Moment hierarchy for the spin-1/2 anisotropic XY model in a field on the triangle-decorated kagome lattice, J = (1, 1), η = 0.25, h = 2

Spins 1/2 with Pauli matrices X, Y, Z sit on the infinite kagome lattice with an extra site joined to both ends of every bond. Its 2D cell has nine sites (A1 to A3, B1 to B6), and A2(0,1) is A2 shifted by (0,1) cells. Each cell's 18 bonds form two symmetry classes:
class 1, J₁ = 1: A1–A2, A1–A2(0,1), A1–A3, A1–A3(−1,1), A2–A3, A2–A3(−1,0) (original bonds, making a connected net)
class 2, J₂ = 1: A1–B1, A1–B3, A1–B4(−1,1), A1–B5, A2–B1(0,−1), A2–B2, A2–B3, A2–B6(−1,0), A3–B2, A3–B4, A3–B5, A3–B6 (making a connected net)
H = Σ J (XᵢXⱼ + η YᵢYⱼ) − h Σ Zᵢ counts each bond once, with η = 0.25 and h = 2. Bound the ground-state energy per site, e.

Bounds and proved ranges are rounded outwards (lower ends down, upper ends up). Gaps and percentages come from the printed numbers.

Let x₁, x₂ be the means of ⟨XX⟩ over each class, y₁, y₂ those of ⟨YY⟩ over each class and m(A), m(B) those of ⟨Z⟩ over each letter's sites. Then e = (2/3)x₁ + (4/3)x₂ + (1/6)y₁ + (1/3)y₂ − (2/3)m(A) − (4/3)m(B). Squares give a first bound. Products are symmetrized, so that anticommuting strings cancel, and a string outside H is bounded by ±1.
Call A1 site 0 and A2, A3, A2(0,1), A3(−1,1), B1, B3, B5, B4(−1,1) sites 1 to 8, with T₁ = X₀X₁+X₀X₂+X₀X₃+X₀X₄, T₂ = X₀X₅+X₀X₆+X₀X₇+X₀X₈, T₃ = Y₀Y₁+Y₀Y₂+Y₀Y₃+Y₀Y₄, T₄ = Y₀Y₅+Y₀Y₆+Y₀Y₇+Y₀Y₈ and T₅ = Z₀. For V = −1.18 − 0.13 T₁ − 0.01 T₂ − 0.05 T₃ − 0.06 T₄ + T₅,
  0 ≤ V² = 1.3924 + 0.3068 T₁ + 0.0236 T₂ + 0.118 T₃ + 0.1416 T₄ − 2.36 T₅ + 0.0169 T₁² + 0.0026 T₁T₂ + 0.013 T₁T₃ + 0.0156 T₁T₄ − 0.26 T₁T₅ + 0.0001 T₂² + 0.001 T₂T₃ + 0.0012 T₂T₄ − 0.02 T₂T₅ + 0.0025 T₃² + 0.006 T₃T₄ − 0.1 T₃T₅ + 0.0036 T₄² − 0.12 T₄T₅ + T₅².
On average T₁ = 4x₁, T₂ = 4x₂, T₃ = 4y₁, T₄ = 4y₂, T₅ = m(A), T₁² ≤ 12 + 4x₁, T₁T₂ ≤ 12 + 4x₂, T₁T₃ ≤ 4, T₁T₄ = 0, T₁T₅ = 0, T₂² ≤ 16, T₂T₃ = 0, T₂T₄ ≤ 4, T₂T₅ = 0, T₃² ≤ 12 + 4y₁, T₃T₄ ≤ 12 + 4y₂, T₃T₅ = 0, T₄² ≤ 16, T₄T₅ = 0 and T₅² = 1, so 1.2948 x₁ + 0.1048 x₂ + 0.482 y₁ + 0.5904 y₂ − 2.36 m(A) ≥ −2.8444.
Call B1 site 0 and A1, A2(0,1) sites 1 to 2, with T₁ = X₀X₁+X₀X₂, T₂ = Y₀Y₁+Y₀Y₂ and T₃ = Z₀. For V = −1.18 − 0.5 T₁ − 0.06 T₂ + T₃,
  0 ≤ V² = 1.3924 + 1.18 T₁ + 0.1416 T₂ − 2.36 T₃ + 0.25 T₁² + 0.06 T₁T₂ − T₁T₃ + 0.0036 T₂² − 0.12 T₂T₃ + T₃².
On average T₁ = 2x₂, T₂ = 2y₂, T₃ = m(B), T₁² = 2 + 2x₁, T₁T₂ ≤ 2, T₁T₃ = 0, T₂² = 2 + 2y₁, T₂T₃ = 0 and T₃² = 1, so 0.5 x₁ + 2.36 x₂ + 0.0072 y₁ + 0.2832 y₂ − 2.36 m(B) ≥ −3.0196.
Multiplying by 0.2825 and 0.5524 and adding gives e ≥ −2.47158 + R, with the remainder R = 0.02469 x₁ + 0.00007 x₂ + 0.02653 y₁ + 0.01011 y₂ + 0.00004 m(A) − 0.02967 m(B) (rounded away from zero). Since x₁ ≥ −1, x₂ ≥ −1, y₁ ≥ −1, y₂ ≥ −1, m(A) ≥ −1 and m(B) ≤ 1, R ≥ −0.09111. So e ≥ −2.5627.

Any state bounds e from above. These repeat a unit along the given cell vectors, perhaps with commuting or disjoint gates on top, so that interval arithmetic can evaluate them on the infinite lattice.
optimized unit | repeated by | e ≤
nine unentangled spins | (1,0) (0,1) | −2.0362
nine spins with 18 commuting gates exp(−iθSᶻSᶻ), one a bond, in local axes | (1,0) (0,1) | −2.0979
one 15-site and one 12-site cluster | (1,1) (1,−2) | −2.0880
one 9-site cluster joined by two 4-site gates | (1,0) (0,1) | −2.1134

The matrix ⟨P†Q⟩ over any list of operators is positive semidefinite in every state. A ground state averaged over symmetries keeps its energy, so entries can be equated under translations and 12 point operations, and many vanish or coincide by spin symmetries and time reversal. Optimizing over the remaining entries, or moments, is a semidefinite program, whose dual certificate is verified in interval arithmetic. Lists are centred on A1 and B1, with 1 included, and reach is the sum of an operator's sites' distances from the centre, in bonds. For example, with A1, A2, B1, A3 as sites 0 to 3, the matrix's real part includes
P \ Q | X₀ | X₁ | X₂ | iZ₀Y₂ | iZ₀Y₃
X₀ | 1 | x₁ | x₂ | y₂ | y₁
X₁ | x₁ | 1 | ⟨X₁X₂⟩ | 0 | 0
X₂ | x₂ | ⟨X₁X₂⟩ | 1 | −⟨Z₀Z₂⟩ | 0
iZ₀Y₂ | y₂ | 0 | −⟨Z₀Z₂⟩ | 1 | ⟨Y₂Y₃⟩
iZ₀Y₃ | y₁ | 0 | 0 | ⟨Y₂Y₃⟩ | 1

rung | operators added (how many at each centre) | moments | e ≥ | relative gap to −2.1134 | seconds
1 | X, Y, Z to reach 1 (27+9); H's own bond strings to reach 1 (16+4) | 60 | −2.1331 | 0.93% | <0.1
2 | X, Y, Z to reach 2 (81+42); H's own bond strings to reach 4 (92+46) | 796 | −2.1286 | 0.72% | 0.6
3 | other Pauli strings on bonds to reach 2 (98+21) | 1353 | −2.1220 | 0.41% | 1
4 | X, Y, Z to reach 4 (327+225); other Pauli strings on bonds to reach 3 (238+105) | 4056 | −2.1209 | 0.35% | 21

Starting from rung 3's −2.1220, each group of operators is either dropped or extended by one shell, and the extensions' gains were used to choose rung 4:
operators | e ≥ if dropped | next reach (how many) | moments | e ≥ if extended
X, Y, Z | −2.1272 | 3 (183+108) | 1985 | −2.1214
H's own bond strings | −2.1231 | 5 (172+94) | 2103 | −2.1220
other Pauli strings on bonds | −2.1286 | 3 (238+105) | 2432 | −2.1215
Dropping other Pauli strings on bonds costs most, 0.0066 or 77% of that rung's gap.

Rung 4 raises the −2.5627 worked out above to −2.1209, with a separate certificate that isn't printed. So −2.1209 ≤ e ≤ −2.1134, which is 0.0772 to 0.0847 below the unentangled state's −2.0362. Minimizing and maximizing a mean under rung 3 and e ≤ −2.1134 bounds it too.
symmetry-averaged mean | rung 4, uncertified | best trial state | proved range
x₁ | −0.148 | −0.100 | −0.228 to −0.070
x₂ | −0.161 | −0.167 | −0.211 to −0.109
y₁ | 0.119 | 0.100 | not run
y₂ | 0.146 | 0.153 | not run
m(A) | 0.890 | 0.913 | not run
m(B) | 0.963 | 0.962 | 0.931 to 0.984
XX on A1–B2 (2 steps) | 0.118 | not run | 0.017 to 0.235
XX on A1–B6 (2 steps) | 0.040 | not run | −0.060 to 0.157
XX on A1–B1(−1,0) (3 steps) | −0.008 | not run | −0.132 to 0.116
XX on A1–B4(−1,0) (3 steps) | −0.035 | not run | not run
XX on A1–B1(1,0) (4 steps) | 0.013 | not run | not run

At other values of h, rung 3 and a state with commuting gates, its repeating unit and angles chosen afresh for each row, give these bounds, beside some of the rung's uncertified means:
h | e ≥ | e ≤ | relative gap | m(A) | m(B) | XX on A1–B2
0.5 | −0.9780 | −0.9279 | 5.4% | 0.06 | 0.70 | 0.35
1 | −1.2667 | −1.2426 | 1.9% | 0.42 | 0.83 | 0.36
1.5 | −1.6652 | −1.6379 | 1.7% | 0.79 | 0.93 | 0.23
2.5 | −2.5975 | −2.5831 | 0.56% | 0.93 | 0.98 | 0.08
3 | −3.0816 | −3.0723 | 0.30% | 0.95 | 0.98 | 0.05
4 | −4.0622 | −4.0575 | 0.12% | 0.97 | 0.99 | 0.03